Ground-state bootstrap of two coupled Kerr oscillators and one linear mode

Bosonic modes a, b and c have, with no cut-off on the number of quanta,
  H = a†²a² − a†a + b†²b² − b†b + c†c − 0.25(a†b†a + a†ab) − 0.25(a†c†a + a†ac).
Bound its lowest eigenvalue E₀ on both sides.

Bounds, including derived ones, are rounded outwards (lower ones down, upper ones up). Widths, growth factors and percentages come from the printed numbers.

H conserves a†a. Means are taken in a ground state, averaged over all phase rotations that fix H and complex conjugation, so they are real. The equations of motion are
  [a, H] = 2a†a² − 0.25b†a − 0.25ab − 0.25c†a − 0.25ac − a
  [b, H] = 2b†b² − 0.25a†a − b
  [c, H] = −0.25a†a + c
Stationarity, ⟨[O, H]⟩ = 0, gives
  O = b: 2⟨b†b²⟩ − 0.25⟨a†a⟩ − ⟨b⟩ = 0
  O = c: −0.25⟨a†a⟩ + ⟨c⟩ = 0
  O = b²: 4⟨b†b³⟩ − 0.5⟨a†ab⟩ = 0
  O = c²: −0.5⟨a†ac⟩ + 2⟨c²⟩ = 0
  O = a†ab: 2⟨a†b†ab²⟩ − 0.25⟨a†²a²⟩ − ⟨a†ab⟩ − 0.25⟨a†a⟩ = 0
No operator lowers the ground energy, so ⟨O†[H, O]⟩ ≥ 0:
  O = a: −2⟨a†²a²⟩ + 0.5⟨a†ab⟩ + 0.5⟨a†ac⟩ + ⟨a†a⟩ ≥ 0
  O = a†: 2⟨a†²a²⟩ − 0.5⟨a†ab⟩ − 0.5⟨a†ac⟩ + 3⟨a†a⟩ − 0.5⟨b⟩ − 0.5⟨c⟩ − 1 ≥ 0
  O = b: −2⟨b†²b²⟩ + 0.25⟨a†ab⟩ + ⟨b†b⟩ ≥ 0
  O = b†: 2⟨b†²b²⟩ − 0.25⟨a†ab⟩ + 3⟨b†b⟩ − 1 ≥ 0
  O = a†b: 2⟨a†²b†a²b⟩ − 2⟨a†b†²ab²⟩ + 0.25⟨a†²a²b⟩ − 0.5⟨a†b†ab²⟩ − 0.5⟨a†b†abc⟩ + 4⟨a†b†ab⟩ − 2⟨b†²b²⟩ + 0.5⟨a†ab⟩ − 0.5⟨b†b²⟩ − 0.5⟨b†bc⟩ ≥ 0

A product of two consecutive integers is nonnegative, so it may be subtracted:
  H − 0.399(a†a − 1)(a†a − 2) − 0.000961(a†a − 2)(a†a − 3) − 0.0237(b†b − 1)(b†b − 2) − 0.000929(b†b − 2)(b†b − 3) − 0.00685(a†a + b†b − 1)(a†a + b†b − 2) − 0.0209(a†a + b†b − 2)(a†a + b†b − 3) − 0.000952(a†a + b†b − 3)(a†a + b†b − 4) = 0.571337a†²a² − 0.057404a†b†ab + 0.946669b†²b² − 0.25(a†b†a + a†ab) − 0.25(a†c†a + a†ac) − 0.095144a†a − 0.845872b†b + c†c − 1.007264
This equals −2.33 + v†Gv, where the positive pivots of G's Gaussian elimination show that it is a sum of squares:
  v = (c, b†b, a†a, b, b†, 1), G = [1, 0, −0.25, 0, 0, 0; 0, 0.946669, −0.028702, 0.17, −0.17, −0.964; −0.25, −0.028702, 0.571337, −0.165, −0.085, −0.3332405; 0, 0.17, −0.165, 0.086459, 0, −0.065; 0, −0.17, −0.085, 0, 0.049, 0.235; 0, −0.964, −0.3332405, −0.065, 0.235, 1.273736], pivots ≈ 1.0, 0.95, 0.51, 0.0056, 0.0016, 0.027
So E₀ ≥ −2.33. With squares only, the optimum has ⟨(a†a − 1)(a†a − 2)⟩ = −0.16, which no whole number of quanta allows. Imposing the sign of such products, near the mean numbers that diagonalization gives for the Kerr modes and their total, closes 39% of its distance from the best upper bound found below.

By themselves, squares O†O with O above weight 2 add nothing, since their leading terms can't cancel. They count in the rows that impose both ⟨O†O⟩ ≥ 0 and ⟨O†[H, O]⟩ ≥ 0, which do not use the products. The weights are 1 for a and b and 2 for c. The table has the least and greatest ⟨H⟩ that the constraints allow, for all O up to a weight, from exactly checked semidefinite duals. The width between them is relative to 1.47, the best upper bound's gain over the best coherent state, whose energy is about −0.754.

constraints | free moments | lower | upper | width | seconds
squares only | 22 | −2.3054 | none | — | 0.06
squares and such products | 22 | −2.2752 | none | — | 0.1
both, weight 2 | 24 | −2.3054 | −0.30 | 1.4 | 0.1
both, weight 3 | 69 | −2.280 | −1.75 | 0.36 | 2
both, weight 4 | 138 | −2.22774996 | −2.22774995 | 6.8×10⁻⁹ | 8

A trial state with 18 oscillator states a mode gives E₀ ≤ −2.22774995. With constraints left out at weight 3, each bound's distance from the opposite end of the best interval, [−2.22774996, −2.22774995], grows by the factor in brackets:

restriction | lower | upper
O above weight 2 only annihilates | −2.304 (×1.5) | −0.31 (×4.0)
O above weight 2 has at most one creation operator | −2.282 (×1.0) | −0.34 (×4.0)
no O above weight 2 mixes modes | −2.281 (×1.0) | −0.86 (×2.9)
⟨O†[H, O]⟩ ≥ 0 only to weight 2, stationarity kept | −2.281 (×1.0) | −0.34 (×4.0)
⟨O†O⟩ only to weight 2 | −2.305 (×1.5) | −1.65 (×1.2)

With ⟨H⟩ at most the trial state's energy, the constraints bound other means, beside uncertified values.

mean of | certified at weight 3 | an optimum with squares only
a†a | [0.99, 1.50] | 1.24
b†b | [1.044, 1.130] | 1.09
c†c | [0.062, 0.140] | 0.097
a†²a² | [−0.01, 0.74] | 0.32
a†b†ab | [1.04, 1.64] | 1.34

The best coherent state, rounded to a = 0.9, b = 0.8 and c = 0.2, gives E₀ ≤ −0.749. On the Fock states |1, 0, 0⟩, |1, 1, 0⟩, |1, 1, 1⟩, |1, 2, 0⟩, |1, 2, 1⟩,
  H = [−1, −0.25, 0, 0, 0; −0.25, −2, −0.25, −0.25√2, 0; 0, −0.25, −1, 0, −0.25√2; 0, −0.25√2, 0, −1, −0.25; 0, 0, −0.25√2, −0.25, 0],
and the vector (0.21, 1, 0.23, 0.31, 0.07) gives E₀ ≤ −2.215. The ratio ⟨a†²a²⟩/⟨a†a⟩² is in [0, 0.76], so the number distribution is narrower than Poisson's.